Building the Kantorovich potential of three electrons on 10 sites of a simple cubic lattice

A finite lattice model has three electrons, at most two per site. The sites are A (1,1,0), B (1,0,1), C (1,1,1), D (2,1,1), E (0,0,2), F (1,0,2), G (2,0,2), H (1,1,2), J (1,2,2), K (1,3,2). The screened pair energy 100 exp(−r/3)/r is rounded to w = 72, 44, 32, 26, 21, 18, 14, 12, 11 at squared distances r² = 1, 2, 3, 4, 5, 6, 8, 9, 10. A pair on one site has w = 110. The mean occupations are ρ = A 0.25, B 0.5, C 0.25, D 0.25, E 0.4, F 0.45, G 0.5, H 0.25, J 0.1, K 0.05. A plan is a mixture of configurations (lists of occupied sites) with these means, and V is the least mean repulsion of any plan. No quantum state with these occupations has less.

The pair energies are
    A   B   C   D   E   F   G   H   J   K
A 110  44  72  44  18  21  18  26  21  14
B     110  72  44  44  72  44  44  21  11
C         110  72  32  44  32  72  44  21
D             110  18  32  44  44  32  18
E                 110  72  26  44  21  11
F                     110  72  72  26  12
G                         110  44  21  11
H                             110  72  26
J                                 110  72
K                                     110

Given any potential u on the sites, call a configuration's repulsion minus its sum of u its net energy. If c is the lowest of the 210 net energies, averaging gives V ≥ c + Σ u_i ρ_i. Start from the Hartree potential Σ_j w_ij ρ_j, rounded: u = A 113, B 181, C 172, D 137, E 142, F 196, G 157, H 166, J 98, K 53. The lowest is CEG, with c = 90 − 172 − 142 − 157 = −381, so V ≥ −381 + 473.45 = 92.45.

If every lowest configuration has at most k electrons in a set S, but ρ(S) > k, raising u on S by δ gains δ(ρ(S) − k), until a fuller configuration ties. Each step scans many sets for an S with a large gain. It lists the configurations that are lowest, then one that ties with them soonest and its present net energy.
1. S = ADJK has ρ = 0.65 but gets none from CEG. BDF has 1 there, at 148 − 181 − 137 − 196 = −366, so δ = 15. Now u = (128, 181, 172, 152, 142, 196, 157, 166, 113, 68), c = −381, V ≥ 102.2.
2. S = ABEHJK has ρ = 1.55 but gets 1 from BDF, CEG. BGH has 2 there, at 132 − 181 − 157 − 166 = −372, so δ = 9. Now u = (137, 190, 172, 152, 151, 196, 157, 175, 122, 77), c = −390, V ≥ 107.15.
3. S = K has ρ = 0.05 but gets none from BDF, BGH, CEG. BFK has 1 there, at 95 − 190 − 196 − 77 = −368, so δ = 22. Now u = (137, 190, 172, 152, 151, 196, 157, 175, 122, 99), c = −390, V ≥ 108.25.
4. S = ABEFG has ρ = 2.1 but gets at most 2 from BDF, BFK, BGH, CEG, CFK. ABF has 3 there, at 137 − 137 − 190 − 196 = −386, so δ = 4. Now u = (141, 194, 172, 152, 155, 200, 161, 175, 122, 99), c = −398, V ≥ 108.65.
5. S = ADGJK has ρ = 1.15 but gets 1 from ABF, BDF, BFK, BGH, CEG. ADF has 2 there, at 97 − 141 − 152 − 200 = −396, so δ = 2. Now u = (143, 194, 172, 154, 155, 200, 163, 175, 124, 101), c = −400, V ≥ 108.95.
6. S = EFHJ has ρ = 1.2 but gets 1 from ABF, ADF, BDF, BFK, BGH, CEG. AFH has 2 there, at 119 − 143 − 200 − 175 = −399, so δ = 1. Now u = (143, 194, 172, 154, 156, 201, 163, 176, 125, 101), c = −401, V ≥ 109.15.
7. S = DEHJK has ρ = 1.05 but gets at most 1 from ABF, ADF, AFH, AFJ, BDF, BFJ, BFK, BGH, CEG. BDE has 2 there, at 106 − 194 − 154 − 156 = −398, so δ = 3. Now u = (143, 194, 172, 157, 159, 201, 163, 179, 128, 104), c = −404, V ≥ 109.3.
8. S = ABEFG has ρ = 2.1 but gets 2 from ADF, AFH, AFJ, BDE, BDF, BFJ, BFK, BGH, CEG. AEG has 3 there, at 62 − 143 − 159 − 163 = −403, so δ = 1. Now u = (144, 195, 172, 157, 160, 202, 164, 179, 128, 104), c = −406, V ≥ 109.4.

The lowest configurations can now be mixed into ρ, and such a plan attains the bound:
probability | configuration | repulsion | sum of u
0.25 | CEG | 32 + 32 + 26 = 90 | 496
0.2 | BDF | 44 + 72 + 32 = 148 | 554
0.15 | BGH | 44 + 44 + 44 = 132 | 538
0.1 | AEG | 18 + 18 + 26 = 62 | 468
0.1 | AFH | 21 + 26 + 72 = 119 | 525
0.05 | AFJ | 21 + 21 + 26 = 68 | 474
0.05 | BDE | 44 + 44 + 18 = 106 | 512
0.05 | BFJ | 72 + 21 + 26 = 119 | 525
0.05 | BFK | 72 + 11 + 12 = 95 | 501
Hence V = 0.25·90 + 0.2·148 + 0.15·132 + 0.1·62 + 0.1·119 + 0.05·68 + 0.05·106 + 0.05·119 + 0.05·95 = 109.4, which is 127.15 below the mean field, ½Σ_ij w_ij ρ_i ρ_j ≈ 236.55. Relative to that 127.15, the gap was 13% initially, 1.8% after step 2, 0.59% after step 4, 0.20% after step 6 and 0.079% after step 7.

Since c doesn't depend on ρ, the same u is a tangent bound for every other density:
charge moved | tangent bound | exact | an optimal plan
0.1 from B to F | 109.4 + 0.1·7 = 110.1 | 111.2 | 0.25 CEG + 0.15 AFH + 0.15 BDF + 0.1 BFJ + 0.1 BGH + 0.05 AEG + 0.05 AFG + 0.05 BEG + 0.05 DEF + 0.05 DFK
0.2 from D to C | 109.4 + 0.2·15 = 112.4 | 113.725 | 0.375 CEG + 0.15 ABF + 0.125 BGH + 0.1 BFJ + 0.075 AFH + 0.05 BDF + 0.05 CFK + 0.025 ABH + 0.025 BCF + 0.025 BEH
0.2 from E to D | 109.4 − 0.2·3 = 108.8 | 109.9 | 0.25 ADF + 0.2 BGH + 0.2 CEG + 0.15 BDF + 0.1 BGJ + 0.05 BDH + 0.05 CFK
0.45 from F to E | 109.4 − 0.45·42 = 90.5 | 92.95 | 0.25 BDE + 0.25 CEG + 0.15 AEG + 0.1 AGH + 0.1 BEH + 0.1 BEJ + 0.05 BHK